The head of the 1 ← 0 band of ⁴⁴Ca¹²C

For the ³Σ⁻ state of ⁴⁴Ca¹²C, with electron spin ignored, let ρ = r/(2.297 Å) > 0 be the scaled bond length and z = 1 − 1/ρ. At rotational quantum number J, in cm⁻¹,

H_J = 0.3389(−d²/dρ² + J(J + 1)/ρ²) + V, V = 166200z² − 146000z³ − 274000z⁴ − 84000z⁵ + 3100000z⁶.

The constant B = 0.3389 belongs to the reduced mass 9.4265 u. V was fitted to B3LYP/def2-TZVPP energies from 2.00 to 2.80 Å (rms error 2 cm⁻¹ about its unrounded minimum) and made to keep a single well outside that range; the rounded numbers define H_J.

Its eigenvalues are E(v, J), v = 0, 1, …. The R branch has lines R(J) = E(1, J + 1) − E(0, J). Find a J at which they stop rising and turn back, and prove it. All claims are about this model, not about experiment.

Bounds, including derived ones, are rounded outwards (lower ones down, upper ones up). Widths come from the rounded bounds, not all of which are printed.

An uncertified grid solution has rotational constants B₀ = 0.337529 and B₁ = 0.334765. With m = J + 1 the lines are then near 468.24 + 0.672294m − 0.002764m², highest at J ≈ 120.6. The centrifugal term −4Dm³, with D = 0.3389²/166200 = 6.91×10⁻⁷, moves this to 104.1, and the grid's own lines peak at J = 100. A proof needs opposite signs for

R(100) − R(99) = E(1, 101) − E(1, 100) − E(0, 100) + E(0, 99),
R(101) − R(100) = E(1, 102) − E(1, 101) − E(0, 101) + E(0, 100).

Upper bounds alone decide neither. Sharp lower bounds up to v = 1 need a rough one on v = 2. Sturm's theorem gives V ≥ 115600(z + 0.006)² − 15 on z < 1. This Kratzer potential has the exact levels 115600·1.006²·(1 − g/n²) − 15, with g = 115600/0.3389 = 341103.570 and n = v + ½ + √(g + (J + ½)²). Hence E(2, 99) ≥ 4238.2 (n = 594.955754), E(2, 100) ≥ 4302.1 (n = 595.124519), E(2, 101) ≥ 4366.6 (n = 595.294923) and E(2, 102) ≥ 4431.7 (n = 595.466964).

At J = 101, the 2 functions ρ^(677.8 + k) exp(−660ρ), k = 0, 1, have Ritz values θ = 3640.117, 4079.285, rounded up. The residuals (H − θᵢ)φᵢ of the Ritz vectors have the Gram matrix

G ≈ [64.00, −33.96; −33.96, 239.9].

The distances to 4366.6 are d = 726.5, 287.3. Lehmann's lower bounds are the eigenvalues of the matrix form of Temple's formula,

θᵢδᵢⱼ − Gᵢⱼ/√(dᵢdⱼ) ≈ [3640.029, 0.074; 0.074, 4078.449],

namely E(0, 101) ≥ 3640.028 and E(1, 101) ≥ 4078.449.

The table's first two rows take their upper bounds from ρ^677.8 to ρ^678.8, times exp(−660ρ), and each later row adds one power at either end. Widths of enclosures are relative to 2B = 0.6778, the spacing of lines near the band's origin. Bounds that are not printed are kept to 7 decimals. Lehmann's times leave out optimizing the Kratzer potential and the exponents.

lower bounds | width of E(0, 101) | width of E(1, 101) | R(100) − R(99) | R(101) − R(100) | time
Kratzer | 5010% | 13600% | [−126, 126] | [−126, 126] | 200 ms
Lehmann, 2 functions | 13% | 123% | [−1.0, 1.0] | [−1.0, 1.0] | 20 ms
Lehmann, 4 functions | 0.040% | 113% | [−0.8, 0.8] | [−0.8, 0.8] | 20 ms
Lehmann, 6 functions | 0.0063% | 0.11% | [0.0030, 0.0049] | [−0.0050, −0.0033] | 30 ms
Lehmann, 8 functions | 3.0×10⁻⁵% | 0.0095% | [0.00385, 0.00398] | [−0.00426, −0.00411] | 40 ms
Lehmann, 10 functions | 1.5×10⁻⁵% | 4.4×10⁻⁵% | [0.0039149, 0.0039157] | [−0.0041832, −0.0041824] | 40 ms

Both signs are first decided with 6 functions. The last row gives

J | E(0, J) | E(1, J + 1) | R(J)
99 | [3510.0118241, 3510.0118242] | [4014.3671591, 4014.3671594] | [504.3553349, 504.3553353]
100 | [3574.7450505, 3574.7450506] | [4079.1043008, 4079.1043011] | [504.3592502, 504.3592506]
101 | [3640.0693340, 3640.0693341] | [4144.4244015, 4144.4244018] | [504.3550674, 504.3550678]

So the R branch of ⁴⁴Ca¹²C turns back at J = 100, about 36.1 cm⁻¹ above the band's origin. The rigid estimate 120.6 is 21 lines too late, and the corrected one, 104.1, is 4 lines too late.

Gaps and ratios use the printed bounds unless stated. Intermediate decimals and uncertified values are each rounded from full precision.